Exact dimer ground states of a spin-(1, 1, ½) chain with one dimer and a lone spin per cell

Each cell n ∈ ℤ has spins aₙ, bₙ and cₙ of lengths 1, 1 and ½ (ħ = 1), in that order. With Tₙ = aₙ + bₙ,

H = D + λV, D = Σₙ 0.5 Tₙ², V = Σₙ [cₙ·Tₙ₊₁ + aₙ₊₁·Tₙ + cₙ₊₁·Tₙ].

Singlets on these dimers have energy 0. Bracket the range −λ₋ ≤ λ ≤ λ₊ in which no state is lower.

Bounds are rounded outwards (lower ones down, upper ones up), but values after ≈ are rounded to the nearest. Percentages come from the printed bounds.

If C is a spin, or a sum of spins, outside a dimer of total spin T, and has length at most ℓ, then −r T²/2 ≤ C·T ≤ ℓ T²/2, with r = 1 for ℓ = ½ and ℓ + 1 otherwise, the triplet being the worst case. H ≥ 0 as long as each dimer's term in D pays for its terms in λV.

For λ > 0, the terms of V, grouped by dimer, obey (cₙ₋₁ + aₙ₊₁ + cₙ₊₁)·Tₙ ≥ −3 Tₙ²/2, so λ₊ ≥ 1/3.

Any state with ⟨λV⟩ < 0 wins once |λ| > ⟨D⟩/|⟨V⟩|. Trial states that gained little or nothing are left out. As a product state that repeats every two cells, couple a₂ + c₂ (spin 3/2) with b₁ to total spin ½, pointing down, so that ⟨b₁·a₂⟩ = −5/3, ⟨b₁·c₂⟩ = −5/6, ⟨aᶻ₂⟩ = −5/9, ⟨cᶻ₂⟩ = −5/18 and ⟨bᶻ₁⟩ = 1/3; couple c₁ + a₃ (spin 3/2) with b₂ to total spin ½, pointing up, so that ⟨c₁·b₂⟩ = −5/6, ⟨b₂·a₃⟩ = −5/3, ⟨cᶻ₁⟩ = 5/18, ⟨aᶻ₃⟩ = 5/9 and ⟨bᶻ₂⟩ = −1/3. Per cell this has ⟨D⟩ = 59/27 and ⟨V⟩ = −260/81, so λ₊ ≤ 177/260 ≈ 0.6808. The best state of a finite run, with singlets and unpolarized lone spins elsewhere, gives λ₊ ≤ 0.5278 on a₁…c₂ (total spin 0), 0.4115 on c₁…c₃ (½) and 0.4053 on c₁…b₄ (½). Matrix-product states of bond dimension χ give λ₊ ≤ 0.31403/0.78668 ≤ 0.3992 (χ = 8), 0.5050/1.2902 ≤ 0.3915 (χ = 16) and 0.5143/1.3199 ≤ 0.3897 (χ = 32). Sharing each term among its copies in a cluster, equally or optimally, gives these lower bounds on λ₊:

best cluster tried of each length | equal shares | optimized | short of 0.3897 by | time
a₁…c₂ | 0.263 | 0.292 | 25% | 0.03 s
c₁…c₃ | 0.248 | 0.333 | 15% | 0.07 s
c₁…a₄ | 0.298 | 0.340 | 13% | 0.2 s
a₁…c₃ | 0.274 | 0.355 | 8.9% | 3 s

So 0.355 ≤ λ₊ ≤ 0.3897. The lower bound comes from the row a₁…c₃, and the upper from the state with χ = 32, by separate certificates that are not printed.

For λ < 0, the terms of −V, grouped by dimer, obey −(cₙ₋₁ + aₙ₊₁ + cₙ₊₁)·Tₙ ≥ −2 Tₙ²/2, so λ₋ ≥ 1/2. H is also the sum of the translates of

0.37 T₁² + 0.13 T₂² + λ[c₁·T₂ + a₂·T₁ + c₂·T₁],

which on a₁…c₂ first turns negative at |λ| = 0.5200 for total spin 1, 0.5071 for 2, 0.5317 for 3 and 0.6080 for 4 (and no sooner for any other), so λ₋ ≥ 0.507.

As a product state that repeats every cell, point a₁, b₁, c₁ up. Per cell this has ⟨D⟩ = 3 and ⟨V⟩ = 4, so λ₋ ≤ 3/4. Finite runs give λ₋ ≤ 0.6429 on c₁…c₃ (total spin 5/2) and 0.6152 on c₁…b₄ (5/2). Matrix-product states give λ₋ ≤ 1.1501/1.9529 ≤ 0.589 (χ = 4), 0.7827/1.4107 ≤ 0.5549 (χ = 8) and 0.6856/1.2458 ≤ 0.5504 (χ = 16). The shares printed above for a₁…c₂ are rounded, so its optimized bound below is higher. Clusters give these lower bounds on λ₋:

best cluster tried of each length | equal shares | optimized | short of 0.5504 by | time
a₁…c₂ | 0.424 | 0.508 | 7.7% | 0.02 s
a₁…a₃ | 0.4999 | 0.512 | 7.0% | 0.08 s
a₁…b₃ | 0.407 | 0.525 | 4.6% | 0.9 s
a₁…c₃ | 0.428 | 0.530 | 3.7% | 3 s

So 0.53 ≤ λ₋ ≤ 0.5504. The lower bound comes from the row a₁…c₃, and the upper from the state with χ = 16, by separate certificates that are not printed.